Model of an ion on sidebands of two modes: sixth level of a sector

A doublet (σz = ±1, σ₊ = σ₋† = |↑⟩⟨↓|) couples to untruncated oscillators a and b. In units of a's quantum,
H = a†a + b†b + 1.5σz + 0.25(a²σ₊ + a†²σ₋) + (b†σ₊ + bσ₋).
Enclose the sixth-lowest eigenvalue E among the states that H connects to |1,0,↓⟩ (one quantum in a, none in b).

Bounds are rounded outwards (lower ones down, upper ones up). Gaps come from the printed numbers.

a²σ₊ annihilates |1,0,↓⟩, and b†σ₊ and a†²σ₋ alternately generate |1,0,↓⟩, |1,1,↑⟩, |3,1,↓⟩, |3,2,↑⟩, |5,2,↓⟩, …. In this chain d(n) = ⟨n|H|n⟩ and β(n) = ⟨n−1|H|n⟩², counting sites from 0.
|2j+1,j,↓⟩: d(2j) = (2j+1) + j − 1.5 = 3j − 0.5, β(2j) = 0.0625(2j+1)(2j).
|2j+1,j+1,↑⟩: d(2j+1) = (2j+1) + (j+1) + 1.5 = 3j + 3.5, β(2j+1) = j+1.
Thus d = −0.5, 3.5, 2.5, 6.5, 5.5, 9.5, 8.5, 12.5, … and β = 0, 1, 0.375, 2, 1.25, 3, 2.625, 4, ….

For any weight q > 0, a link can lower the energy by at most qψ(n)² + (β/q)ψ(n−1)², by a completed square. So H ≥ diag R, with R(n) = d(n) − q(n) − β(n+1)/q(n+1) and q(0) = 0. For the tail, q(2j) = 0.25(2j+1) and q(2j+1) = 0.625(j+1) give, for n ≥ 1,
R(2j) = 3j − 0.5 − 0.25(2j+1) − 1.6 = 2.5j − 2.35,
R(2j+1) = 3j + 3.5 − 0.625(j+1) − 0.25(2j+2) = 1.875j + 2.375.
Beyond site 11, R(n) ≥ R(12) = 12.65 ≥ x = 7.499, so there the pivots of H − x, eliminated inwards by p(n) = d(n) − x − β(n+1)/p(n+1), are at least q(n). From q(12) = 3.25, rounding down:
p(11): 11.001 − 9.75/3.25 → 8.001
p(10): 7.001 − 6/8.001 → 6.251
p(9): 8.001 − 6.875/6.251 → 6.901
p(8): 4.001 − 5/6.901 → 3.276
p(7): 5.001 − 4.5/3.276 → 3.627
p(6): 1.001 − 4/3.627 → −0.102
p(5): 2.001 + 2.625/0.102 → 27.736
p(4): −1.999 − 3/27.736 → −2.108
p(3): −0.999 + 1.25/2.108 → −0.407
p(2): −4.999 + 2/0.407 → −0.085
p(1): −3.999 + 0.375/0.085 → 0.412
p(0): −7.999 − 1/0.412 → −10.427
With five negative pivots, Sylvester's law of inertia allows at most five levels below x, so E ≥ 7.499.

Cutting the chain after site 11 can only raise each level (Ritz). At x = 7.501, rounding up:
p(11): 10.999 → 10.999
p(10): 6.999 − 6/10.999 → 6.454
p(9): 7.999 − 6.875/6.454 → 6.934
p(8): 3.999 − 5/6.934 → 3.278
p(7): 4.999 − 4.5/3.278 → 3.627
p(6): 0.999 − 4/3.627 → −0.103
p(5): 1.999 + 2.625/0.103 → 27.485
p(4): −2.001 − 3/27.485 → −2.11
p(3): −1.001 + 1.25/2.11 → −0.408
p(2): −5.001 + 2/0.408 → −0.099
p(1): −4.001 + 0.375/0.099 → −0.213
p(0): −8.001 + 1/0.213 → −3.306
Six are negative, so E < 7.501.

Likewise, with more digits and enough sites to converge, for levels 1 to 7:
level | uncoupled | lower | upper
1 | −0.5 | −0.7430 | −0.7429
2 | 2.5 | 1.8501 | 1.8502
3 | 3.5 | 3.8647 | 3.8648
4 | 5.5 | 4.4420 | 4.4421
5 | 6.5 | 6.7858 | 6.7859
6 | 8.5 | 7.5003 | 7.5004
7 | 9.5 | 9.3611 | 9.3612
Levels 3 and 4 stay at least 0.577 apart.

Levels 5 to 7 have the mean spacing D ≈ 1.29. Each row is a separate certificate, whose pivots keep more digits than the worked ones.
last site kept | lower (pivots) | upper (chain cut there) | gap/D | time
5 | 5.15 (tail) | 10.20 | 3.9 | 4 ms
6 | 7.43 | 7.89 | 0.36 | 3 ms
8 | 7.476 | 7.513 | 0.029 | 4 ms
10 | 7.49992 | 7.50054 | 4.8e-4 | 5 ms
12 | 7.5003446 | 7.5003487 | 3.2e-6 | 5 ms
14 | 7.500347447 | 7.500347462 | 1.2e-8 | 4 ms
(tail): set by the least R further out.

The uncertified eigenvector's largest weights are 57% on |3,2,↑⟩, 16% on |5,2,↓⟩ and 16% on |7,3,↓⟩, with ⟨a†a⟩ ≈ 4.27, ⟨b†b⟩ ≈ 2.25 and ⟨σz⟩ ≈ 0.235.